A particle in a polyiamond of 22 triangles

·· ▲A ▼B ▲C ▼D ▲E ▼F ▲G
·· ▼H ▲I ▼J ▲K ▼L ▲M ··
▼N ▲O ▼P ▲Q ▼R ▲S ▼T ▲U
·· ▼V ·· ·· ·· ·· ·· ··

These equilateral triangles of side 1 are joined along their common edges. Bound the lowest eigenvalue λ₁ of the continuum −∇² with hard walls. Then enclose the next levels.

Bounds are rounded outwards (lower ones down, upper ones up), and the tabulated levels μ are rounded down. Gaps and ratios come from the printed bounds.

The area is 11√3/2, so Faber–Krahn gives λ₁ ≥ 1.907. Along the three lattice directions, chord lengths ℓ are at most (4, 4, 3) in C, D and P; (4, 3, 3) in E, I, J, Q and R; (3, 3, 3) in K and L. Each chord costs at least π²/ℓ², |∇ψ|² is 2/3 of the three squared derivatives' sum, and no triangle, listed or not, has a smaller Σ1/ℓ² than the first, so λ₁ ≥ (2π²/3)(1/16 + 1/16 + 1/9) ≥ 1.553.

Crouzeix–Raviart functions are linear on each triangle and match only at edge midpoints. Their lowest level μ obeys μu = 16u − 4s, where s sums u over the other edges of an edge's two triangles. By Collatz–Wielandt, the largest s/u for any positive u on the 25 inner edges bounds μ from below:

edge | u | s | s/u ≤
AB | 19 | 21 + 43 = 64 | 3.369
AH | 21 | 19 + 51 = 70 | 3.334
BC | 43 | 19 + 48 + 80 = 147 | 3.419
CD | 48 | 43 + 80 + 42 = 165 | 3.438
CJ | 80 | 43 + 48 + 86 + 97 = 274 | 3.425
DE | 42 | 48 + 34 + 62 = 144 | 3.429
EF | 34 | 42 + 62 + 10 = 114 | 3.353
EL | 62 | 42 + 34 + 85 + 51 = 212 | 3.420
FG | 10 | 34 | 3.400
HI | 51 | 21 + 86 + 67 = 174 | 3.412
IJ | 86 | 80 + 51 + 67 + 97 = 295 | 3.431
IP | 67 | 51 + 86 + 45 + 48 = 230 | 3.433
JK | 97 | 80 + 86 + 85 + 82 = 333 | 3.433
KL | 85 | 62 + 97 + 82 + 51 = 292 | 3.436
KR | 82 | 97 + 85 + 52 + 47 = 281 | 3.427
LM | 51 | 62 + 85 + 28 = 175 | 3.432
MT | 28 | 51 + 27 + 16 = 94 | 3.358
NO | 19 | 45 + 19 = 64 | 3.369
OP | 45 | 67 + 19 + 19 + 48 = 153 | 3.400
OV | 19 | 19 + 45 = 64 | 3.369
PQ | 48 | 67 + 45 + 52 = 164 | 3.417
QR | 52 | 82 + 48 + 47 = 177 | 3.404
RS | 47 | 82 + 52 + 27 = 161 | 3.426
ST | 27 | 28 + 47 + 16 = 91 | 3.371
TU | 16 | 28 + 27 = 55 | 3.438

So μ ≥ 16 − 4×55/16 = 9/4, from CD and TU. Liu's bound 1/λ₁ ≤ 1/μ + (0.1893h)² allows for what such functions miss on triangles of side h. With h = 1 it gives λ₁ ≥ 2.082. From above, take a continuous piecewise linear ψ with these values on the lattice with h = 1/2, where dots lie on the wall:

         ·   ·   ·   ·   ·   ·   ·
       ·   5   9  10   8   4   1   ·
     ·   5  12  17  16  11   ·   ·   ·
       ·   9  17  20  17   9   ·
 ·   ·   ·  11  17  17  13   6   ·
   ·   1   4   8  10   9   6   2   ·
     ·   1   ·   ·   ·   ·   ·   ·   ·
       ·   ·
         ·

With Σψ² = 3469 and Σψψ′ = 8741 over neighbouring pairs, λ₁ ≤ 32(10407 − 8741)/(10407 + 8741) ≤ 2.785. On finer meshes, the same two methods give:

h | edges | μ | lower | upper | gap/upper | time
1/2 | 116 | 2.488 | 2.433 | 2.779 | 12% | 9 ms
1/4 | 496 | 2.55357 | 2.539 | 2.654 | 4.3% | 20 ms
1/8 | 2048 | 2.578 | 2.574 | 2.616 | 1.6% | 40 ms
1/16 | 8320 | 2.588 | 2.587 | 2.603 | 0.61% | 0.6 s (also bounding λ₂ to λ₉)

The finest mesh also proves λ₂ ≥ ρ = 5.81. For a normalized trial state u of energy Λ < ρ and a field σ with div σ = −Λu, let η² = ∫|σ − ∇u|². Lehmann–Goerisch gives 1/λ₁ ≤ 1/Λ + ρη²/(Λ²(ρ − Λ)).

degree | triangles | η² | lower | upper Λ | gap/upper | time
2 | 88 | 0.026 | 2.566 | 2.6133 | 1.8% | 10 ms
4 | 88 | 0.0066 | 2.586 | 2.5988 | 0.49% | 20 ms
2 | 156, graded | 0.0041 | 2.5909 | 2.59833 | 0.29% | 20 ms
4 | 224, graded | 3.1×10⁻⁵ | 2.594658 | 2.594715 | 0.0022% | 40 ms

With λ₆ ≥ 13.2 and five trial states of degree 4, the matrix form of the same bound gives:

level | Liu, h = 1/16 | lower | upper | upper over λ₁'s
2 | 5.812 | 5.83444 | 5.83473 | 2.25
3 | 6.818 | 6.84746 | 6.84788 | 2.64
4 | 9.328 | 9.36310 | 9.36367 | 3.61
5 | 10.78 | 10.8524 | 10.8554 | 4.18